Exactly solvable pieces for the spin-1/2 Heisenberg model on a 1/4-depleted square lattice, J = (1, 1, 1/2, 3/4)

Spins 1/2 sit on an infinite square lattice with 1/4 of its sites removed. Its 2D cell has six sites (A1, A2, B1, B2, C1, C2), and B2(−1,0) is B2 shifted by (−1,0) cells. Each cell's nine bonds form four symmetry classes:
class 1, J₁ = 1: A1–B2, A1–B2(−1,0), A2–B1, A2–B1(1,0) (making chains)
class 2, J₂ = 1: A1–C2(0,1), A2–C1 (making dimers)
class 3, J₃ = 1/2: C1–C2 (making dimers)
class 4, J₄ = 3/4: A1–B1, A2–B2 (making dimers)
H = Σ J Sᵢ·Sⱼ counts each bond once, with ħ = 1. Bound the ground-state energy per site, e.

Decimal bounds are rounded outwards (lower ones down, upper ones up). Gaps and percentages come from the printed numbers.

Let cₖ be the mean of ⟨S·S⟩ over class k. The classes have 2/3, 1/3, 1/6 and 1/3 bonds per site, so e = (2/3)c₁ + (1/3)c₂ + (1/12)c₃ + (1/4)c₄. An operator inequality on a small piece, averaged over its symmetry copies, constrains c₁, c₂, c₃ and c₄ in any state. Minimizing e under such constraints gives a lower bound. A piece's sites are numbered as listed, and a sum of spins shares its letter with its quantum number.

Single bonds allow −3/4 ≤ c₁, c₂, c₃, c₄ ≤ 1/4, so e ≥ −1, with the optimum c = (−3/4, −3/4, −3/4, −3/4).

Stars.
(a) On the two-arm star {C1, A2, C2}, K = S₂+S₃ and T = S₁+K give S₁·K = (1/2)T(T+1) − (1/2)K(K+1) − 3/8, with minimum −1 at (K, T) = (1, 1/2) (next 0 at (0, 1/2), then 1/2 at (1, 3/2)). Its bonds 1–2 (class 2) and 1–3 (class 3) give c₂ + c₃ ≥ −1, which the last optimum's −3/2 violates.
(b) On the three-arm star {A1, B1, B2, B2(−1,0)}, K = S₂+S₃+S₄ and T = S₁+K give S₁·K = (1/2)T(T+1) − (1/2)K(K+1) − 3/8, with minimum −5/4 at (K, T) = (3/2, 1) (next −3/4 at (1/2, 0), then 1/4 at (1/2, 1)). Its bonds 1–3, 1–4 (class 1) and 1–2 (class 4) give 2c₁ + c₄ ≥ −5/4, which the last optimum's −9/4 violates.
(c) The three-arm star {A1, B2, B2(−1,0), C2(0,1)} has the levels of (b). Its bonds 1–2, 1–3 (class 1) and 1–4 (class 2) give 2c₁ + c₂ ≥ −5/4, which the last optimum's −9/4 violates.
(d) On the four-arm star {A1, B1, B2, B2(−1,0), C2(0,1)}, K = S₂+S₃+S₄+S₅ and T = S₁+K give S₁·K = (1/2)T(T+1) − (1/2)K(K+1) − 3/8, with minimum −3/2 at (K, T) = (2, 3/2) (next −1 at (1, 1/2), then 0 at (0, 1/2)). Its bonds 1–3, 1–4 (class 1), 1–5 (class 2) and 1–2 (class 4) give 2c₁ + c₂ + c₄ ≥ −3/2, which the last optimum's −3 violates.
By (a), (b), (c) and (d), e = (1/12)(c₂ + c₃) + (1/12)(2c₁ + c₄) + (1/12)(2c₁ + c₂) + (1/6)(2c₁ + c₂ + c₄) ≥ −1/12 − 5/48 − 5/48 − 1/4 = −13/24, now at c = (−1/2, −1/4, −3/4, −1/4).

Complete multipartite pieces.
(e) On the square {A1, A2, B1, B2} (opposite corners first), K = S₁+S₂, L = S₃+S₄ and T = K+L give K·L = (1/2)T(T+1) − (1/2)L(L+1) − (1/2)K(K+1), with minimum −2 at (K, L, T) = (1, 1, 0) (next −1 at (1, 1, 1)). Its bonds 1–4, 2–3 (class 1) and 1–3, 2–4 (class 4) give 2c₁ + 2c₄ ≥ −2, which the last optimum's −3/2 satisfies.
They gain nothing, as c = (−1/2, −1/4, −3/4, −1/4) still satisfies the one inequality kept for these pieces.

Trial states give upper bounds.
Put B1, B2 and C1 down and A1, A2 and C2 up, reversing with each step along the second axis. Then 4 of 4, 2 of 2, 1 of 1 and 2 of 2 bonds are antiparallel, so c = (−1/4, −1/4, −1/4, −1/4) and e ≤ −1/3 < −0.3333.
On each antiparallel bond, with i up and j down, now apply exp(−2iθ SˣᵢSʸⱼ), and write s = sin θ, u = cos θ. These gates commute, and a partner of spin S shortens a site's mean spin by u^(2S). Summing 2S over a site's partners gives m = 4 (A1, A2), 3 (B1, B2) and 2 (C1, C2). With g = uᵐ⁻¹, a gated bond's ⟨S·S⟩ is multiplied by gᵢgⱼ + s(gᵢ + gⱼ):
  c₁ = −(1/4)u⁵ − (1/4)su² − (1/4)su³
  c₂ = −(1/4)u⁴ − (1/4)su − (1/4)su³
  c₃ = −(1/4)u² − (1/2)su
  c₄ = −(1/4)u⁵ − (1/4)su² − (1/4)su³
At s = 0.33, c ≈ (−0.3303, −0.3458, −0.3785, −0.3303) and e ≤ −0.4495.
Or isolate the two-arm stars {A1, B2, C2(0,1)} and {A2, B1, C1}, repeated in every cell. Rotation-averaged ground states make all other bonds vanish. On {A1, B2, C2(0,1)}, the levels are those of (a). So e ≤ (−2 × 1)/6 = −1/3 < −0.3333.

Each row keeps the pieces above it, except in the last column. Gaps run from the exact fractions above to the −0.4495 of the gated state, relative to its magnitude.
pieces added | inequalities kept for these pieces (the strongest for each left side) | e ≥ | gap | e ≥ from these and single bonds
single bonds | 8 | −1.0000 | 122% | −1.0000
stars | 9 | −0.5417 | 21% | −0.5417
complete multipartite pieces | 1 | −0.5417 | 21% | −0.8750
The last column also rests on:
  for complete multipartite pieces, e = (5/12)c₁ + (1/3)c₂ + (1/12)c₃ + (1/8)(2c₁ + 2c₄) ≥ −5/16 − 1/4 − 1/16 − 1/4 = −7/8
Of the inequalities kept in all rows together, five aren't printed above, as no bound in the table needs them.

So −0.5417 ≤ e ≤ −0.4495. The gated state leaves slack 0.2757 in (a), 0.2591 in (b), 0.2436 in (c) and 0.1633 in (d). Multiplied by 1/12, 1/12, 1/12 and 1/6, that is 25%, 23%, 22% and 30% of the gap of 0.0922. With e ≤ −0.4495, the inequalities above force −0.685 ≤ c₁ ≤ 0.014; c₂ ≤ 0.119; c₄ ≤ 0.119.